Band minimum with Raman-type spin–orbit coupling, in a rectangular lattice with plane group p2mg

A spin-½ particle in the infinite plane has H = p² + 0.5 p₁σy + 0.1 σz + V, where p₁ and p₂ are the components of −i∇ along ∇x and across it (on the side of ∇y), and

V = 0.3 C₁ − 0.1 C₂
C₁ = cos y
C₂ = sin x sin 2y

The coordinates are the phases bᵢ·r of the cell's reciprocal basis, so ∇² = ∂x² + 0.75∂y², with energies in units of ħ²b₁²/2m. Reciprocal vectors G = (h, j) have integer entries, and |G|² = h² + 0.75j². Bound its least energy E₁ over all Bloch vectors.

Bounds are rounded outwards (lower ones down, upper ones up), and squared distances are rounded up. Percentages come from the printed numbers.

Term by term V ≥ −(0.3×1 + 0.1×1) = −0.4, and subdividing the cell proves V ≥ v = −0.349. First bound E₀, the least energy of p² + V, whose eigenfunction is positive and so fully symmetric.

function | t = p² | mean square
f₁ = 1 | 0 | 1
f₂ = cos y | 0.75 | 1/2
f₃ = sin x sin y | 1.75 | 1/4
f₄ = cos 2y | 3 | 1/2
f₅ = sin x sin 2y | 4 | 1/4
f₆ = sin x sin 3y | 7.75 | 1/4

C₁f₁ = f₂
C₂f₁ = f₅
Vf₁ = 0.3 f₂ − 0.1 f₅
C₁f₂ = (1/2) f₁ + (1/2) f₄
C₂f₂ = (1/2) f₃ + (1/2) f₆
Vf₂ = 0.15 f₁ − 0.05 f₃ + 0.15 f₄ − 0.05 f₆

Orthogonal to f₁ and f₂, p² + V ≥ t + v ≥ 1.75 − 0.349 = 1.401. So E = −0.058 is a lower bound if the Schur complement of p² + V − E on f₁ and f₂ is nonnegative. Each other function lowers that by at most the product of its couplings over t + v − E, which leaves [[a, b], [b, c]], with
a = 0.058 − 0.0025/3.709 ≥ 0.0573
c = 0.404 − 0.000625/1.459 − 0.01125/2.709 − 0.000625/7.459 ≥ 0.3993
b = 0.15
As a > 0 and ac ≥ b², E₀ ≥ −0.058. From above, f₁ + u f₂ has energy (0.3 u + 0.375 u²)/(1 + 0.5 u²), and u = −0.37 gives E₀ ≤ −0.055. More functions give −0.0570 ≤ E₀ ≤ −0.0569.

Without V the least energy is min [p² − √(0.25 p² + 0.01)] = −0.1025, so E₁ ≥ −0.452. Multiplying the minimizing spinor plane wave by that eigenfunction gives E₁ ≤ E₀ − 0.1025 ≤ −0.159. Completing squares, H = (p₁ + 0.25σy)² + p₂² − 0.0625 + 0.1σz + V. A gauge field, even a matrix one, can't bring the kinetic energy below that of the spinor's modulus, so this diamagnetic inequality gives E₁ ≥ E₀ − 0.0625 − 0.1 ≥ −0.220. Or give a share s of p² to the spin terms and the rest to V, and add the two parts' least energies. These rows include the best of s = 0.1, 0.2, …, 0.9:

s | spin part ≥ | lattice part ≥ | E₁ ≥
0.4 | −0.173 | −0.088 | −0.261
0.6 | −0.129 | −0.116 | −0.245
0.8 | −0.111 | −0.165 | −0.276

V's symmetries, with the spin turned to match and time reversed for each reflection, leave 1/4 of the zone, a quadrilateral with corners Γ = (0, 0), Y = (0, 1/2), X = (1/2, 0) and S = (1/2, 1/2). Keep 82 spinor waves, and use H ≥ p² − 0.5 |p| − 0.449 on the rest, with |p| ≥ |G| − max |k|, in a Schur complement at energy 0.5, to get a lower matrix. Cut the domain into cells, and let μ be the lower matrix's least eigenvalue at k, which is at most the lowest band there. For any point c, μ − |k − c|² is concave in k, so its least value at the corners bounds the whole cell. With rounded entries, eight triangles give E₁ ≥ −0.173:

corners | μ there | c | squared distance to c | least difference
Γ, (0, 1/4), (1/4, 1/4) | −0.157, −0.125, −0.122 | (0.08, 0.08) | 0.012, 0.029, 0.051 | −0.173
Γ, (1/8, 0), (1/8, 1/8) | −0.157, −0.160, −0.151 | (0.07, 0.01) | 0.005, 0.004, 0.013 | −0.164
(0, 1/4), Y, (1/4, 1/4) | −0.125, −0.077, −0.122 | (0.12, 0.25) | 0.015, 0.062, 0.017 | −0.140
(1/8, 0), (1/4, 0), (1/8, 1/8) | −0.160, −0.155, −0.151 | (0.17, 0.01) | 0.003, 0.007, 0.012 | −0.163
(1/8, 1/8), (1/4, 0), (1/4, 1/4) | −0.151, −0.155, −0.122 | (0.2, 0.05) | 0.010, 0.005, 0.033 | −0.161
(1/4, 0), X, (1/4, 1/4) | −0.155, −0.077, −0.122 | (0.25, 0.04) | 0.002, 0.064, 0.034 | −0.157
(1/4, 1/4), Y, S | −0.122, −0.077, 0.003 | (0.18, 0.32) | 0.009, 0.057, 0.127 | −0.134
(1/4, 1/4), X, S | −0.122, −0.077, 0.003 | (0.32, 0.18) | 0.009, 0.057, 0.110 | −0.134

Ritz's value at about (0.150, 0), found by the bisection below, gives E₁ ≤ −0.159489. The slack is the distance to the best upper bound, as a share of E₀ − E₁ ≈ 0.103. Now bisect the worst cell repeatedly, each half keeping its parent's bound if that is better. Here the corner values and distances aren't rounded.

method | E₁ ≥ | slack | time
diamagnetic | −0.220 | 59% | –
sharing, s = 0.6 | −0.245 | 83% | –
two triangles | −0.202 | 41% | 11 ms
eight triangles | −0.170 | 10% | 67 ms
30 triangles | −0.159529 | 0.039% | 0.3 s
120 triangles | −0.159490 | 0.00097% | 1.0 s

So −0.159490 ≤ E₁ ≤ −0.159489. At Γ the band is at least −0.1570, so the minimum isn't there. The spin terms gain between 0.99 and 1.01 times what they do without V. At other couplings:

spin–orbit terms times | E₀ − E₁ | without V | a near-best k
0.5 | [0.100, 0.101] | 0.100 | (0, 0)
1 | [0.102, 0.103] | 0.103 | (0.15, 0)
1.5 | [0.158, 0.159] | 0.158 | (0.35, 0)